Two electrons in an oblate quantum dot

Two electrons in a trap with frequencies 1, 1 and 2.5 have the relative Hamiltonian H = p² + ¼[x² + y² + 6.25z²] + λ/r on ℝ³, in oscillator units, with λ = 14. E₁ ≤ E₂ ≤ … are its singlet levels that are even in z, with angular momentum 0 about that axis.

Bounds, including ρ, are rounded outwards (lower ones down, upper ones up). Gaps come from the printed numbers.

At λ = 0, the levels 2.5(i + ½) + (j + 1), with i even and j = 0, 2, …, begin with 2.25 at (0, 0), 4.25 at (0, 2), 6.25 at (0, 4), 7.25 at (2, 0), 8.25 at (0, 6), 9.25 at (2, 2), 10.25 at (0, 8), 11.25 at (2, 4), 12.25 at (0, 10), 12.25 at (4, 0) and 13.25 at (2, 6). The tangent 14/r ≥ 21/3.09 − 7r²/3.09³ takes 0.9490 off each squared trap frequency, leaving modes 2.3024 and 0.2258. So E₁ ≥ 8.173 from 6.7961 + 0.5 × 2.3024 + 1 × 0.2258 and E₂ ≥ 8.624 from 6.7961 + 0.5 × 2.3024 + 3 × 0.2258.

Trial functions are rᵏ Y(l, m = 0) exp(−0.4r²), with θ the angle from the z axis and |l| ≤ k ≤ D. H sends rᵏ to [l(l + 1) − k(k + 1)]rᵏ⁻² + λrᵏ⁻¹ + (1.6k + 2.4)rᵏ + (−0.39 + 1.3125 cos²θ)rᵏ⁺², and between l = 0, 2 and 4, cos²θ has diagonal 1/3, 11/21, 39/77 and couplings √(4/45) and √(16/245).

Levels rise with λ, and if Eₙ₊₁ ≥ ρ, a state with mean η < ρ and variance σ² proves Eₙ ≥ η − σ²/(ρ − η). So start from E₁₁ ≥ 13.25, and raise λ while the Ritz value of E₁₀ (D = 28) stays under that.
λ | Ritz values just below η | η − σ²/(ρ − η) | from here on
1.75 | 10.08, 11.02, 11.96, 12.95 | 13.1800 − (1.0×10⁻⁶)/(13.25 − 13.1800) | E₁₀ ≥ 13.179
2 | 9.21, 10.20, 11.13, 12.06 | 13.0519 − (1.5×10⁻⁵)/(13.179 − 13.0519) | E₉ ≥ 13.051
4.25 | 9.58, 10.23, 11.20, 12.08 | 12.9408 − (2.1×10⁻⁶)/(13.051 − 12.9408) | E₈ ≥ 12.94
6.25 | 9.33, 10.47, 11.08, 12.03 | 12.8820 − (3.0×10⁻⁶)/(12.94 − 12.8820) | E₇ ≥ 12.881
8.25 | 8.52, 10.18, 11.30, 11.89 | 12.8096 − (9.5×10⁻⁷)/(12.881 − 12.8096) | E₆ ≥ 12.809
10.5 | 7.69, 9.38, 11.06, 12.17 | 12.7480 − (8.9×10⁻⁷)/(12.809 − 12.7480) | E₅ ≥ 12.747
12 | 8.22, 9.92, 11.61 | 12.7182 − (1.1×10⁻⁷)/(12.747 − 12.7182) | E₄ ≥ 12.718

At λ = 14, take ρ = 12.718. On the lowest three Ritz vectors, each negative eigenvalue μ of H − ρ against (H − ρ)² gives one of Lehmann's lower bounds ρ + 1/μ, from E₃ down. E₁'s gap is relative to its Coulomb shift 6.65.
D | functions | E₃ | E₂ | E₁ | σ² for E₁ | gap | time
4 | 9 | [9.30, 14.24] | [−20.11, 12.40] | ≤ 9.307 | 2.5 | – | 10 ms
6 | 16 | [9.67, 13.55] | [8.39, 11.23] | ≤ 8.997 | 0.80 | – | 10 ms
8 | 25 | [10.59, 12.94] | [8.89, 10.79] | ≤ 8.919 | 0.20 | – | 20 ms
12 | 49 | [10.71, 12.37] | [9.75, 10.62] | [8.8974, 8.9016] | 0.0052 | 0.063% | 30 ms
16 | 81 | [12.20, 12.32] | [10.6077, 10.6093] | [8.901258, 8.901278] | 7.2×10⁻⁵ | 0.00030% | 50 ms
24 | 169 | [12.308487, 12.308527] | [10.60906639, 10.60906664] | [8.901274397, 8.901274400] | 6.1×10⁻⁹ | 4.5×10⁻⁸% | 0.11 s
Neither 4.25 nor 8.624 could have served as Temple's ρ for E₁. E₁'s trial state has weights 0.5318, 0.3467, 0.0990, 0.0192, 0.0029, 0.0004 in l = 0, 2, 4, 6, 8, 10, and under 0.0001 in each other l.